Raising a lower bound with many small moment matrices: 5 electrons in 4 orbitals of SeF at 1.81 Å

SeF, with its nuclei 1.81 Å apart along z. We keep 5 electrons in 4 localized ROHF/def2-SVP orbitals of the doublet, and freeze the other 38. Filled in the mean field: 1 = σ(Se–F), 2 = px(Se). Half filled: 3 = py(Se). Empty: 4 = σ*(Se–F).

Let a_p and b_p remove an up and a down electron from orbital p, and E_pq = a_p†a_q + b_p†b_q. Then H = Σ h_pq E_pq + ½ Σ (pq|rs) (E_pq E_rs − δ_qr E_ps) is defined by these rounded integrals, with h_pq = h_qp and (pq|rs) = (qp|rs) = (rs|pq). Any others are set to zero. That can drop small repulsion integrals. With that and the rounding, this H is only a model of the active space. Energies are in millihartree.
h11 = −2687, h22 = −1831, h33 = −1840, h44 = −1826, h14 = 57
(11|11) = 814, (11|22) = 318, (11|33) = 330, (11|44) = 516, (22|22) = 436, (22|33) = 384, (22|44) = 361, (33|33) = 432, (33|44) = 365, (44|44) = 440
(12|12) = 7, (13|13) = 6, (14|14) = 140, (23|23) = 25, (24|24) = 22, (34|34) = 22
(11|14) = −183, (22|14) = 50, (33|14) = 42, (44|14) = −40
(12|24) = 11, (13|34) = 9

E₀ is the lowest energy of this finite-basis H for 5 electrons with total spin 1/2. ⟨H⟩ is linear in the moments γ_pq = ⟨E_pq⟩ and Γ(pq|rs) = ⟨E_pq E_rs⟩ − δ_qr γ_ps, the spin-free one- and two-electron reduced density matrices (RDMs). As H is real, we can take the state to be real, with γ_pq = γ_qp and Γ(pq|rs) = Γ(rs|pq) = Γ(qp|sr). Minimizing ⟨H⟩ over all values of the moments that meet a chosen set of necessary conditions is a semidefinite program, and gives a lower bound (the variational 2-RDM method, or bootstrap).

Our operators are the excitations E_pq, the triplet excitations M_pq = √6 b_p†a_q, the singlet pairs S_pq = b_q a_p + b_p a_q, the triplet pairs T_pq = √6 a_q a_p, the hole pairs S† and T†, and c_p = √2 a_p and c†. The square roots only clear fractions. Averaging a state over all directions of its spin leaves γ and Γ unchanged, so we always do so, for trial states too. Then γ and Γ determine the averages of our operators' products. Normal ordering gives
⟨E_pq†E_rs⟩ = δ_pr γ_qs + Γ(qp|rs)
⟨M_pq†M_rs⟩ = 3δ_pr γ_qs − Γ(qp|rs) − 2Γ(qs|rp)
⟨S_pq†S_rs⟩ = Γ(pr|qs) + Γ(ps|qr)
⟨T_pq†T_rs⟩ = Γ(pr|qs) − Γ(ps|qr)
For holes, add 2δ_pq w_rs + 2δ_rs w_pq − δ_ps w_rq − δ_rq w_ps to each Γ(pq|rs), where w = δ − γ.

The N-representability conditions that we impose are:
- Sum rules, two for the number of electrons and one for the total spin: R = Σ γ_pp − 5, R_pq = Σ_r Γ(pq|rr) − 4γ_pq and V = Σ Γ(pq|qp) + 4 are zero.
- Box bounds: 0 ≤ γ_pp ≤ 2, 0 ≤ Γ(pp|qq) ≤ 4, and any other γ is within ±1 and Γ within ±2.
- ⟨A†A⟩ ≥ 0 for each single operator A above.
- The square O†O has ⟨O†O⟩ ≥ 0 for every real combination O of the operators in a chosen basis, so that their moment matrix ⟨A†B⟩ is positive semidefinite. It has a block for each type of operator, and the constant 1 counts as type E. Complete blocks give the P (S, T), Q (S†, T†) and G (E, M) conditions.

This H is small enough to diagonalize, so we do that first. To make a trial state, we take the main kets of the exact lowest state, and optimize and round their amplitudes. This trial state, which we don't normalize, gives an upper bound. In its kets, pq creates the singlet pair a_p†b_q† + a_q†b_p†, pp creates a_p†b_p†, and a lone p creates a_p†.
ψ = 100|11 22 3⟩ − 9|22 44 3⟩ − 4|11 44 3⟩ − 2|13 22 4⟩
Its energy is U ≈ −6985.035, and its correlation energy, counted from its first ket, is 14.0. The orbitals hold 1.98, 2.00, 1.00 and 0.02 electrons. By the gap we mean U minus the lower bound, and by a gain or loss a rise or fall of the lower bound. We also solve with complete blocks beforehand, and use that bound and E₀ to judge our progress and decide when to stop.

We start with an empty basis. The bound is then −8835.

Small matrices are cheaper than large ones, so instead of enlarging that basis we now choose small sets of operators of one type, and require each set's own moment matrix to be positive semidefinite. Sets may overlap. A step can start a new set, extend one, or merge two, and its cost is the number of new entries below the diagonal. At each step we look for moves that would rule out the current minimizer, and shortlist them by cheap estimates that use ψ. We try each candidate by solving again, and keep the one that gains most for its cost. Those that we show or work through are picked afterwards: the best of each sort of move, and a random sample of the others. Choices are made before rounding, and ties or very near ties are broken arbitrarily. Gains, losses and computed bounds follow from the rounded gaps, so a very small gain or loss shows as zero. Moments, matrix entries, weights and other diagnostics are each rounded from unrounded values, so they can disagree in the last digits, or show as zero when small. Numbers are computed in floating point unless they are called proved. Proved bounds are rounded outwards, and the windows between them come from the printed numbers, as do percentages. By the minimizer we mean the optimal moments, taken near their analytic centre if they aren't unique.

Steps 1 to 5, showing only what we keep:
step | gap | choice | cost | gain
1 | 1850 | start {M11, M14} | 1 | 900
2 | 950 | start {S14, S44} | 1 | 328
3 | 622 | start {S11†, S44†} | 1 | 264
4 | 358 | start {M14, M22} | 1 | 64
5 | 294.0 | start {S22†, S33†} | 1 | 50.0

The dual solution is a certificate: it writes ⟨H⟩ as the bound plus nonnegative terms, such as weighted squares. A term's slack is its value in ψ, so the slacks add up to the gap and show where the bound, or ψ, falls short. In a tight certificate, an operator's square can therefore have a large weight only if the operator nearly annihilates ψ. A certificate's split into squares isn't unique, so squares that we quote in different places can come from different splits.

Step 6. The gap is 244.0. We try 22 candidates, and show 7.
Slack in each block or other part of the certificate, leaving out any that rounds to zero: box bounds 238, M 3, S 1, S† 2.
The off-diagonal moments that lower the minimizer's energy most, relative to ψ, are Γ(14|22) = −2 (0.04 in ψ; coefficient 100 in ⟨H⟩, counting every term with this moment), γ14 = −0.41 (0.02 in ψ; coefficient 114 in ⟨H⟩) and Γ(12|42) = −2 (0.00 in ψ; coefficient 22 in ⟨H⟩).
The minimizer has Γ(24|24) = −2 (−0.08 in ψ; coefficient 22 in ⟨H⟩), γ22 = 1.84, γ44 = 0.10, Γ(22|22) = 1.69 and Γ(44|44) = 0.10. For O = S22† + 0.6 S44†,
⟨O†O⟩ = [4 − 4γ22 + 2Γ(22|22)] + 0.36[4 − 4γ44 + 2Γ(44|44)] + 2.4Γ(24|24) = 0.02 + 1.37 − 4.80 = −3.41, against 1.2 in ψ.
candidate | a violated O | ⟨O†O⟩ | in ψ | cost | gain
add S44† to {S22†, S33†} | S22† + 0.6 S44† | −3.4 | 1.2 | 2 | 80.6
start {E13, E34} | E13 + E34 | −3.9 | 0.02 | 1 | 35.2
start {M13, M34} | M13 − M34 | −12 | 0.1 | 1 | 35.2
start {S14, S33} | S14 + 0.9 S33 | −6.7 | <0.01 | 1 | 34.1
start {S11†, S33†} | S11† + S33† | −7.9 | 0.03 | 1 | 11.9
start {S14†, S22†} | S14† + S22† | −8.0 | 0.01 | 1 | 44.0
start {S22†, S44†} | S22† + 0.6 S44† | −3.4 | 1.2 | 1 | 40.1
We start {S14†, S22†}.

Step 7. The gap is 200.0. We try 22 candidates, and show 8.
Terms with most slack, taking at most one from each block: 22(2 + Γ(34|34)) has 44; 22(2 + Γ(24|24)) has 42.
The minimizer has Γ(24|24) = −2 (−0.08 in ψ; coefficient 22 in ⟨H⟩), γ22 = 1.84, γ44 = 0.10, Γ(22|22) = 1.69 and Γ(44|44) = 0.10. For O = S22† + 0.6 S44†,
⟨O†O⟩ = [4 − 4γ22 + 2Γ(22|22)] + 0.36[4 − 4γ44 + 2Γ(44|44)] + 2.4Γ(24|24) = 0.02 + 1.37 − 4.80 = −3.41, against 1.2 in ψ.
candidate | a violated O | ⟨O†O⟩ | in ψ | cost | gain
merge {S22†, S33†} and {S14†, S22†} | S14† + S33† | −8.0 | <0.01 | 1 | 36.0
add S22† to {S11†, S44†} | S11† + S22† | −7.9 | 0.07 | 2 | 54.3
add S44† to {S22†, S33†} | S22† + 0.6 S44† | −3.4 | 1.2 | 2 | 80.6
start {E34, E43} | E34 + 0.8 E43 | −2.5 | 0.64 | 1 | 32.8
start {S14, S33} | S14 + 0.9 S33 | −6.7 | <0.01 | 1 | 34.1
start {S11†, S33†} | S11† + S33† | −7.9 | 0.03 | 1 | 11.9
start {S14†, S33†} | S14† + S33† | −8.0 | <0.01 | 1 | 36.0
start {S22†, S44†} | S22† + 0.6 S44† | −3.4 | 1.2 | 1 | 40.1
We add S44† to {S22†, S33†}.

Step 8. The gap is 119.4. We try 20 candidates, and show 8.
Terms with most slack: 18(2 + Γ(13|43)) has 36; 18(2 + Γ(13|34)) has 35; 7.0(2 + Γ(12|12)) has 14.
candidate | a violated O | ⟨O†O⟩ | in ψ | cost | gain
merge {S14†, S22†} and {S22†, S33†, S44†} | S14† + S33† − 0.02 S44† | −7.8 | <0.01 | 2 | 35.9
add S33† to {S14†, S22†} | S14† + S33† | −7.8 | <0.01 | 2 | 35.9
start {E13, E31, E34} | E34 + 0.9 E13 + 0.9 E31 | −10 | 0.8 | 3 | 73.8
start {E13, E34} | E13 + E34 | −3.9 | 0.02 | 1 | 35.4
start {M13, M31} | M13 − 0.8 M31 | −7.8 | 1.9 | 1 | 10.6
start {S11†, S22†} | S11† + S22† | −7.9 | 0.07 | 1 | 13.8
start {S11†, S33†} | S11† + S33† | −7.8 | 0.03 | 1 | 11.7
start {S14†, S33†} | S14† + S33† | −7.8 | <0.01 | 1 | 35.9
We start {S14†, S33†}.

Step 9. The gap is 83.5. We try 18 candidates, and show 7.
Slack by part: box bounds 71, single operators 1, M 3, S 1, S† 8.
Terms with most slack: 18(2 + Γ(13|34)) has 35; 7.0(2 + Γ(12|12)) has 14; 6.0(2 + Γ(13|13)) has 12.
The minimizer has Γ(12|12) = −2 (0.01 in ψ; coefficient 7 in ⟨H⟩), γ11 = 1.93, γ22 = 1.83, Γ(11|11) = 1.88 and Γ(22|22) = 1.69. For O = S11† + S22†,
⟨O†O⟩ = [4 − 4γ11 + 2Γ(11|11)] + [4 − 4γ22 + 2Γ(22|22)] + 4Γ(12|12) = 0.04 + 0.06 − 8.00 = −7.90, against 0.07 in ψ.
candidate | a violated O | ⟨O†O⟩ | in ψ | cost | gain
merge {S11†, S44†} and {S22†, S33†, S44†} | S11† + 0.7 S22† + 0.7 S33† | −11 | 0.1 | 2 | 26.5
add S22† to {S11†, S44†} | S11† + S22† | −7.9 | 0.07 | 2 | 14.2
add S11† to {S22†, S33†, S44†} | S11† + S22† | −7.9 | 0.07 | 3 | 26.5
start {E12, E21} | E12 + E21 | −3.7 | 0.03 | 1 | 12.5
start {E13, E31} | E13 + 0.8 E31 | −2.5 | 0.64 | 1 | 10.0
start {E13, E43} | E13 + 0.8 E43 | −2.5 | 0.58 | 1 | 25.1
start {S11†, S22†} | S11† + S22† | −7.9 | 0.07 | 1 | 13.8
We start {E13, E43}.

Step 10. The gap is 58.4. We try 18 candidates, and show 9.
Slack by part: box bounds 36, single operators 4, E 5, M 3, S 1, S† 9.
Terms with most slack: 7.0(2 + Γ(12|12)) has 14; 6.0(2 + Γ(13|13)) has 12; 5.0(2 + Γ(14|22)) has 10.
candidate | a violated O | ⟨O†O⟩ | in ψ | cost | gain
merge {S11†, S44†} and {S22†, S33†, S44†} | S11† + 0.7 S22† + 0.7 S33† | −11 | 0.1 | 2 | 26.5
add S22† to {S11†, S44†} | S11† + S22† | −7.9 | 0.07 | 2 | 14.3
add S11† to {S14†, S22†} | S11† + S22† | −7.9 | 0.07 | 2 | 23.0
start {E14, E22} | E14 + 0.7 E22 | −1.7 | 2.0 | 1 | 6.6
start {M12, M21} | M12 − 0.9 M21 | −8.9 | 0.10 | 1 | 12.1
start {S11†, S22†} | S11† + S22† | −7.9 | 0.07 | 1 | 13.8
start {S11†, S22†, S33†} | S11† + 0.7 S22† + 0.7 S33† | −11 | 0.1 | 3 | 25.5
start {S11†, S33†} | S11† + S33† | −7.8 | 0.03 | 1 | 11.8
start {T13†, T34†} | T13† + 0.9 T34† | −3.9 | 2.4 | 1 | 11.8
We start {S11†, S22†}.

Step 11. The gap is 44.6. We try 19 candidates, and show 6.
The minimizer has Γ(13|13) = −2 (0.00 in ψ; coefficient 6 in ⟨H⟩), γ33 = 1.68 (1.00 in ψ), γ11 = 1.74, Γ(11|11) = 1.51 and Γ(33|33) = 1.42. For O = S11† + S33†,
⟨O†O⟩ = [4 − 4γ11 + 2Γ(11|11)] + [4 − 4γ33 + 2Γ(33|33)] + 4Γ(13|13) = 0.06 + 0.12 − 8.00 = −7.82, against 0.03 in ψ.
candidate | a violated O | ⟨O†O⟩ | in ψ | cost | gain
merge {S11†, S44†} and {S22†, S33†, S44†} | S11† + S33† − 0.005 S22† | −7.8 | 0.03 | 2 | 12.7
add S33† to {S11†, S44†} | S11† + S33† | −7.8 | 0.03 | 2 | 12.3
add S11† to {S14†, S33†} | S11† + S33† | −7.8 | 0.03 | 2 | 21.0
start {M13, M31} | M13 − M31 | −12 | 3.0 | 1 | 11.9
start {S11, S33} | S11 + S33 | −2.1 | 4.0 | 1 | 2.9
start {S11†, S33†} | S11† + S33† | −7.8 | 0.03 | 1 | 11.7
We start {M13, M31}.

Step 12. The gap is 32.7. We try 21 candidates, and show 8.
Terms with most slack: 5.0(2 + Γ(14|22)) has 10; the square of S33† + 0.82 S22† + 0.31 S44† with weight 19 has 6.
candidate | a violated O | ⟨O†O⟩ | in ψ | cost | gain
merge {S14†, S22†} and {S11†, S22†} | S14† − 0.9 S11† | −0.87 | 0.020 | 1 | 8.5
add M44 to {M14, M22} | M44 + 0.9 M14 − 0.5 M22 | −1.1 | 0.05 | 2 | 7.1
add S11† to {S14†, S22†} | S14† − 0.9 S11† | −0.87 | 0.020 | 2 | 8.5
add S11† to {S14†, S33†} | S14† − 0.9 S11† | −0.87 | 0.020 | 2 | 9.1
start {E22, E41} | E22 + E41 | −0.78 | 6.0 | 1 | 0.6
start {M12, M42} | M12 − 0.7 M42 | −3.4 | 3.0 | 1 | 8.8
start {S12, S24} | S24 + 0.7 S12 | −1.7 | 1.0 | 1 | 11.3
start {S12†, S24†} | S12† + 0.9 S24† | −1.7 | 0 | 1 | 2.6
We start {S12, S24}.

Step 13. The gap is 21.41. We try 23 candidates, and show 6.
Slack by part: single operators 0.6, E 4.2, M 3.3, S 4.8, S† 8.5.
Terms with most slack: the square of S33† + 0.78 S22† + 0.31 S44† with weight 19 has 6; the square of E13 + 0.54 E43 with weight 17 has 4.2.
The minimizer has γ14 = −0.10 (0.02 in ψ; coefficient 114 in ⟨H⟩) and Γ(11|11) = 1.76 (1.98 in ψ). For A = S14† and B = S11†,
⟨A†A⟩ = 2 − γ11 − γ44 + Γ(11|44) + Γ(14|41) = 0.00
⟨A†B⟩ = −2γ14 + 2Γ(11|14) = 0.23, ⟨B†B⟩ = 4 − 4γ11 + 2Γ(11|11) = 0.07
So O = A − 0.9B has ⟨O†O⟩ = −0.36, against 0.020 in ψ.
candidate | a violated O | ⟨O†O⟩ | in ψ | cost | gain
merge {S11†, S44†} and {S22†, S33†, S44†} | S11† + 0.9 S33† + 0.3 S22† + 0.3 S44† | −0.64 | 0.16 | 2 | 1.13
merge {S14†, S22†} and {S11†, S22†} | S14† − 0.9 S11† | −0.36 | 0.020 | 1 | 5.95
add S22† to {S11†, S44†} | S11† + S22† + 0.3 S44† | −0.23 | 0.11 | 2 | 0.40
add S11† to {S14†, S33†} | S14† − 0.9 S11† | −0.36 | 0.020 | 2 | 6.84
start {M14, M44} | M44 + 0.5 M14 | −0.15 | 0.020 | 1 | 1.38
start {S11†, S14†} | S14† − 0.9 S11† | −0.36 | 0.020 | 1 | 5.95
We merge {S14†, S22†} and {S11†, S22†}.

Step 14. The gap is 15.46. We try 21 candidates, and show 6.
Slack by part: single operators 1.0, E 1.6, M 1.6, S 3.6, S† 7.7.
The minimizer has Γ(12|12) = −0.029 (0.01 in ψ; coefficient 7 in ⟨H⟩), Γ(22|22) = 1.932 (2.00 in ψ), Γ(24|24) = −0.22 (−0.08 in ψ; coefficient 22 in ⟨H⟩), γ11 = 1.958, γ22 = 1.954, γ44 = 0.07, Γ(11|11) = 1.952, Γ(14|14) = −0.26 and Γ(44|44) = 0.07. For O = S11† + S22† + 0.2 S44†,
⟨O†O⟩ = [4 − 4γ11 + 2Γ(11|11)] + [4 − 4γ22 + 2Γ(22|22)] + 0.04[4 − 4γ44 + 2Γ(44|44)] + 4Γ(12|12) + 0.8Γ(14|14) + 0.8Γ(24|24) = 0.07 + 0.05 + 0.15 − 0.12 − 0.21 − 0.18 = −0.24, against 0.019 in ψ.
candidate | a violated O | ⟨O†O⟩ | in ψ | cost | gain
merge {S11†, S44†} and {S22†, S33†, S44†} | S11† + 0.9 S33† − 0.1 S22† | −0.55 | 0.029 | 2 | 2.30
add E34 to {E13, E43} | E34 + 0.3 E43 | −0.14 | 0.10 | 2 | 4.57
add S22† to {S11†, S44†} | S11† + S22† + 0.2 S44† | −0.24 | 0.019 | 2 | 0.87
add S33† to {S11†, S44†} | S11† + 0.9 S33† | −0.54 | 0.032 | 2 | 1.45
start {E34, E43} | E34 + 0.3 E43 | −0.14 | 0.10 | 1 | 3.15
start {S33, S44} | S33 + S44 | −1.1 | 0.04 | 1 | 2.94
We start {E34, E43}.

Step 15. The gap is 12.31. We try 20 candidates, and show 7.
Terms with most slack: the square of S24 + 0.1 S12 with weight 48 has 2.0; the square of S11† + 0.13 S44† with weight 263 has 1.9; the square of E13 + 0.22 E43 with weight 42 has 1.6.
candidate | a violated O | ⟨O†O⟩ | in ψ | cost | gain
merge {E13, E43} and {E34, E43} | E13 + E34 + 0.4 E43 | −0.085 | 0.14 | 1 | 1.42
merge {S11†, S44†} and {S14†, S33†} | S33† + 0.9 S11† − 0.03 S14† | −0.56 | 0.026 | 4 | 1.06
merge {S11†, S44†} and {S22†, S33†, S44†} | S33† + 0.9 S11† + 0.1 S22† | −0.56 | 0.029 | 2 | 1.57
merge {S14†, S33†} and {S11†, S14†, S22†} | S33† + 0.9 S11† + 0.1 S22† | −0.56 | 0.029 | 2 | 0.57
add E34 to {E13, E43} | E13 + E34 + 0.4 E43 | −0.085 | 0.14 | 2 | 1.42
add M41 to {M14, M22} | M14 − 0.6 M22 − 0.1 M41 | −0.063 | 0.0018 | 2 | 0.35
start {S11†, S33†} | S33† + 0.9 S11† | −0.56 | 0.026 | 1 | 0.57
We merge {E13, E43} and {E34, E43}.

Step 16. The gap is 10.89. We try 21 candidates, and show 5.
candidate | a violated O | ⟨O†O⟩ | in ψ | cost | gain
merge {S11†, S44†} and {S22†, S33†, S44†} | S33† + 0.9 S11† + 0.1 S22† | −0.60 | 0.029 | 2 | 1.56
add M44 to {M11, M14} | M11 + M44 + 0.8 M14 | −0.092 | 0.036 | 2 | 0.96
add M11 to {M14, M22} | M11 − 0.9 M22 + 0.8 M14 | −0.11 | 0.025 | 2 | 0.47
add S11† to {S22†, S33†, S44†} | S33† + 0.9 S11† | −0.59 | 0.026 | 3 | 1.56
start {S11†, S33†} | S33† + 0.9 S11† | −0.59 | 0.026 | 1 | 0.66
We merge {S11†, S44†} and {S22†, S33†, S44†}.

Step 17. The gap is 9.33. We try 23 candidates, and show 9.
Slack by part: single operators 0.1, E 2.5, M 0.7, S 3.5, S† 2.5.
The minimizer has Γ(14|22) = −0.33 (0.04 in ψ; coefficient 100 in ⟨H⟩) and γ14 = −0.06 (0.02 in ψ; coefficient 114 in ⟨H⟩). For A = M11, B = M14 and C = M22,
⟨A†A⟩ = 3γ11 − 3Γ(11|11) = 0.012
⟨A†B⟩ = 3γ14 − 3Γ(11|14) = −0.034, ⟨B†B⟩ = 3γ44 − 2Γ(11|44) − Γ(14|41) = 0.091
⟨A†C⟩ = −Γ(11|22) − 2Γ(12|21) = 0, ⟨B†C⟩ = −2Γ(12|24) − Γ(14|22) = 0.082, ⟨C†C⟩ = 3γ22 − 3Γ(22|22) = 0.073
So O = A + 0.9B − 0.8C has ⟨O†O⟩ = −0.047, against 0.033 in ψ.
candidate | a violated O | ⟨O†O⟩ | in ψ | cost | gain
merge {M11, M14} and {M14, M22} | M11 + 0.9 M14 − 0.8 M22 | −0.047 | 0.033 | 1 | 0.31
merge {S14†, S33†} and {S11†, S14†, S22†} | S14† − 0.7 S33† − 0.2 S11† − 0.2 S22† | −0.0049 | 0.0010 | 2 | 0.07
add E31 to {E13, E34, E43} | E34 + 0.3 E31 | −0.10 | 0.085 | 3 | 0.00
add S22 to {S14, S44} | S14 − 0.9 S44 − 0.1 S22 | −0.029 | 0.052 | 2 | 0.74
start {E11, E14, E33} | E14 − 0.9 E33 + 0.5 E11 | −0.23 | 0.038 | 3 | 0.00
start {E14, E22, E33} | E14 − 0.8 E33 + 0.5 E22 | −0.38 | 0.065 | 3 | 0.00
start {E31, E34} | E34 + 0.3 E31 | −0.10 | 0.085 | 1 | 0.00
start {S12†, S24†} | S12† + S24† | −0.27 | 0 | 1 | 0.00
start {T13†, T34†} | T13† + 0.2 T34† | −0.11 | 0.14 | 1 | 0.52
We start {T13†, T34†}.

Step 18. The gap is 8.81. We try 22 candidates, and show 7.
Terms with most slack: the square of S11† + 0.27 S22† + 0.16 S44† + 0.08 S33† with weight 181 has 2.4; the square of E34 + 0.93 E13 + 0.22 E43 with weight 39 has 1.9.
The minimizer has Γ(44|44) = 0.045 (0.019 in ψ), Γ(14|44) = 0.022 (−0.002 in ψ; coefficient −80 in ⟨H⟩), γ44 = 0.047, Γ(11|44) = 0.03 and Γ(14|41) = −0.01. For O = M44 + 0.5 M14,
⟨O†O⟩ = [3γ44 − 3Γ(44|44)] + 0.25[3γ44 − 2Γ(11|44) − Γ(14|41)] − 3Γ(14|44) = 0.006 + 0.023 − 0.066 = −0.037, against 0.020 in ψ.
candidate | a violated O | ⟨O†O⟩ | in ψ | cost | gain
merge {M11, M14} and {M14, M22} | M11 + M14 − 0.7 M22 | −0.054 | 0.041 | 1 | 0.43
add M44 to {M11, M14} | M44 + 0.5 M14 | −0.037 | 0.020 | 2 | 1.13
start {E14, E22, E33} | E14 − 0.7 E33 + 0.4 E22 | −0.21 | 0.031 | 3 | 0.00
start {E24, E42} | E24 + 0.1 E42 | −0.024 | 0.0071 | 1 | 0.48
start {M14, M44} | M44 + 0.5 M14 | −0.037 | 0.020 | 1 | 0.11
start {M21, M24} | M24 − 0.8 M21 | −0.30 | 0.016 | 1 | 0.00
start {T12†, T24†} | T12† − 0.7 T24† | −0.19 | 0 | 1 | 0.00
We add M44 to {M11, M14}.

Step 19. The gap is 7.68. We try 21 candidates, and show 8.
candidate | a violated O | ⟨O†O⟩ | in ψ | cost | gain
merge {M14, M22} and {M11, M14, M44} | M14 − 0.7 M22 + 0.7 M44 + 0.4 M11 | −0.065 | 0.054 | 2 | 0.64
add M41 to {M14, M22} | M14 − 0.5 M22 − 0.1 M41 | −0.062 | 0.0018 | 2 | 0.79
add S22 to {S14, S44} | S44 − 0.8 S14 + 0.1 S22 | −0.032 | 0.054 | 2 | 0.60
start {E24, E42} | E24 + 0.1 E42 | −0.025 | 0.0071 | 1 | 0.62
start {M21, M24} | M24 − 0.7 M21 | −0.18 | 0.014 | 1 | 0.00
start {S22, S33, S44} | S44 + 0.6 S33 + 0.1 S22 | −0.19 | 0.047 | 3 | 0.49
start {S33, S44} | S44 + 0.7 S33 | −0.16 | 0.038 | 1 | 0.13
start {S12†, S24†} | S12† + 0.8 S24† | −0.15 | 0 | 1 | 0.00
We start {E24, E42}.

Steps 20 and 21, showing only what we keep:
step | gap | choice | cost | gain
20 | 7.06 | add M41 to {M14, M22} | 2 | 0.70
21 | 6.36 | add M41 to {M11, M14, M44} | 3 | 1.97

We stop here to keep the program small. We end with 11 sets and 27 entries, for which the bound is −6989.43 and the gap is 4.39:
set | loss if removed
E13, E34, E43 | 16.09
E24, E42 | 0.31
M13, M31 | 0.00
M14, M22, M41 | 9.15
M11, M14, M41, M44 | 3.25
S14, S44 | 0.00
S12, S24 | 0.00
S14†, S33† | 0.46
S11†, S14†, S22† | 48.0
S11†, S22†, S33†, S44† | 65.9
T13†, T34† | 2.69
Merging all the sets of each type would take 48 entries and leave a gap of 4.20.

Completing every block, which gives all of P, Q and G, would leave a gap of 0.621. Adding the T1 and T2 conditions as well, ⟨O†O + OO†⟩ ≥ 0 for every cubic O, would leave 0.055.

For a proof in whole numbers, we take the conditions that we chose, and leave out operators or split blocks wherever that loses little. We then search for whole numbers near their sum-of-squares certificate for 20⟨H⟩, by lattice reduction and simulated annealing, having found nothing good enough for 4⟨H⟩ or 10⟨H⟩. Each Gram matrix Z below is given by its lower triangle. It is positive semidefinite, since in Gaussian elimination every pivot is positive, and so Σ Z_AB ⟨A†B⟩ ≥ 0.

E13: 622
E34: 558 516
E43: 131 120 28
Pivots: 622, 15, 0.01

E24: 534
E42: 46 4
Pivots: 534, 0.04

M14: 204
M22: −122 78
M41: −20 12 2
Pivots: 204, 5.0, 0.04

M14: 2865
M11: 630 170
M44: 626 134 139
M41: −288 −63 −63 29
Pivots: 2865, 31, 1.8, 0.05

S14†: 620
S33†: −189 62
Pivots: 620, 4.4

S14†: 6913
S11†: −1424 511
S22†: 110 −334 449
Pivots: 6913, 218, 1.9

S11†: 2049
S33†: 30 814
S22†: 369 125 601
S44†: 238 50 87 33
Pivots: 2049, 814, 517, 0.004

T13†: 404
T34†: 49 6
Pivots: 404, 0.06

Single squares, with |O|² = O†O: 1559|S23†|² + 238|S12†|² + 961|T23†|² + 999|T14†|²
Sum rules: −17806 R + 3579 R11 + 1778 R14 + 2543 R22 + 2617 R33 + 4677 R44 − 49 V
Subtract the averages of all these from 20⟨H⟩. For example, these coefficients of 20⟨H⟩ split as follows:
γ14: 2280 = 3402 (M) + 5696 (S†) + 294 (T†) − 7112 (sum rules)
Γ(11|14): −7320 = −3402 (M) − 5696 (S†) + 1778 (sum rules)
Γ(12|21): 140 = 238 (single squares) − 98 (sum rules)
Γ(13|31): 120 = 622 (E) − 404 (T†) − 98 (sum rules)
Γ(13|34): 360 = 262 (E) + 98 (T†)
Γ(14|14): 2800 = 1848 (M) + 952 (S†)
Γ(14|22): 2000 = 220 (M) + 1778 (sum rules) + 2 (remainder)
Γ(14|33): 1680 = −98 (T†) + 1778 (sum rules)
Γ(23|32): 500 = 598 (single squares) − 98 (sum rules)
Γ(24|24): 440 = 92 (E) + 348 (S†)
The remainder is −139790 − γ11 + 2Γ(14|22) + 123Γ(44|44), which by the box bounds is at least −139796.
So E₀ ≥ −139796/20. The computed bound was −6989.43, so this shorter proof gives up 0.37.

With the trial state, we have proved −6989.80 ≤ E₀ ≤ −6985.03, a window of 4.77, or 34% of ψ's correlation energy. Our earlier diagonalization gave E₀ ≈ −6985.09, so the lower bound is off by 4.71 and the upper by 0.06.